A particle in a wavy disc with the harmonics 2, 4 and 6

A hard wall follows (1.25ρ cos t, ρ sin t), with ρ = 1 − 0.1 cos 2t + 0.05 cos 4t − 0.05 cos 6t. Bound the lowest eigenvalue λ of the continuum −∇² inside.

Bounds, including those on the sums u and v, are rounded outwards (lower ones down, upper ones up). Percentages come from the printed bounds.

The area is 1.259375π, so Faber–Krahn gives λ ≥ 4.592. In polar coordinates, these two sums solve −∇²ψ = k²ψ exactly, for k = 2.15 and 2.19:

u = J₀(2.15r) + 0.02 J₂(2.15r) cos 2θ + 1.1 J₄(2.15r) cos 4θ − 12 J₆(2.15r) cos 6θ − 270 J₈(2.15r) cos 8θ + 2800 J₁₀(2.15r) cos 10θ
v = J₀(2.19r) + 0.02 J₂(2.19r) cos 2θ + 1.1 J₄(2.19r) cos 4θ − 10 J₆(2.19r) cos 6θ − 230 J₈(2.19r) cos 8θ + 2400 J₁₀(2.19r) cos 10θ

Along the part of the wall that symmetry doesn't repeat, with each term rounded to three decimals and left out if that gives zero:

t | r, θ | u on the wall | v on the wall
0° | 1.125, 0.0° | −0.007 + 0.009 + 0.073 − 0.042 − 0.026 + 0.005 = 0.012 | −0.030 + 0.009 + 0.077 − 0.039 − 0.026 + 0.005 = −0.004
7.5° | 1.136, 6.0° | −0.019 + 0.009 + 0.068 − 0.036 − 0.019 + 0.002 = 0.005 | −0.042 + 0.009 + 0.073 − 0.033 − 0.018 + 0.003 = −0.008
15° | 1.159, 12.1° | −0.044 + 0.008 + 0.053 − 0.015 + 0.004 − 0.003 = 0.003 | −0.067 + 0.008 + 0.057 − 0.014 + 0.004 − 0.003 = −0.015
22.5° | 1.174, 18.3° | −0.060 + 0.007 + 0.024 + 0.018 + 0.030 − 0.007 = 0.012 | −0.083 + 0.007 + 0.026 + 0.017 + 0.029 − 0.007 = −0.011
30° | 1.163, 24.8° | −0.048 + 0.006 − 0.013 + 0.043 + 0.032 − 0.002 = 0.018 | −0.071 + 0.006 − 0.014 + 0.040 + 0.031 − 0.002 = −0.010
37.5° | 1.124, 31.5° | −0.006 + 0.004 − 0.043 + 0.041 + 0.008 + 0.003 = 0.007 | −0.029 + 0.004 − 0.046 + 0.038 + 0.008 + 0.003 = −0.022
45° | 1.075, 38.7° | 0.049 + 0.002 − 0.056 + 0.020 − 0.012 + 0.003 = 0.006 | 0.026 + 0.002 − 0.060 + 0.019 − 0.011 + 0.003 = −0.021
52.5° | 1.041, 46.2° | 0.089 − 0.056 − 0.003 − 0.014 = 0.016 | 0.066 − 0.059 − 0.003 − 0.014 = −0.010
60° | 1.041, 54.2° | 0.089 − 0.003 − 0.045 − 0.022 − 0.004 − 0.002 = 0.013 | 0.066 − 0.003 − 0.048 − 0.021 − 0.004 − 0.002 = −0.012
67.5° | 1.077, 62.6° | 0.047 − 0.005 − 0.021 − 0.032 + 0.014 = 0.003 | 0.024 − 0.005 − 0.022 − 0.029 + 0.014 = −0.018
75° | 1.132, 71.5° | −0.015 − 0.007 + 0.020 − 0.016 + 0.023 + 0.005 = 0.010 | −0.038 − 0.007 + 0.022 − 0.015 + 0.023 + 0.005 = −0.010
82.5° | 1.181, 80.7° | −0.068 − 0.009 + 0.068 + 0.031 − 0.010 = 0.012 | −0.090 − 0.009 + 0.072 + 0.028 − 0.010 = −0.009
90° | 1.200, 90.0° | −0.087 − 0.009 + 0.090 + 0.060 − 0.043 − 0.008 = 0.003 | −0.110 − 0.009 + 0.096 + 0.056 − 0.042 − 0.009 = −0.018

A fine grid with a bound on the second derivative proves u ≥ 0.0026 and v ≤ −0.0038 on the whole wall. As v(0) = 1, a nodal domain of v lies inside, so λ ≤ 2.19² = 4.7961. If u were negative somewhere inside, that nodal domain would have the level 2.15², and so by Faber–Krahn an area of at least 1.251π. For r ≤ 0.15, |Jₘ(x)| ≤ (x/2)ᵐ/m! gives u ≥ J₀(0.3225) − 0.001 > 0. The remaining area 1.236875π is too small. So u is positive, and by Barta λ ≥ 2.15² = 4.6225. Linear programs for the coefficients, which must leave a margin for the gaps in the grid, give:

highest order | lower | upper | gap/upper | time
0 | 4.01 | 5.39 | 26% | 0.2 s
2 | 4.11 | 5.31 | 23% | 0.3 s
4 | 4.35 | 4.99 | 13% | 0.3 s
8 | 4.64 | 4.75 | 2.3% | 0.4 s
14 | 4.677 | 4.711 | 0.72% | 0.6 s
22 | 4.6908 | 4.6972 | 0.14% | 0.9 s
34 | 4.6927 | 4.6953 | 0.055% | 1.3 s

The best lower bound, 4.6927, beats Faber–Krahn by 2.2%.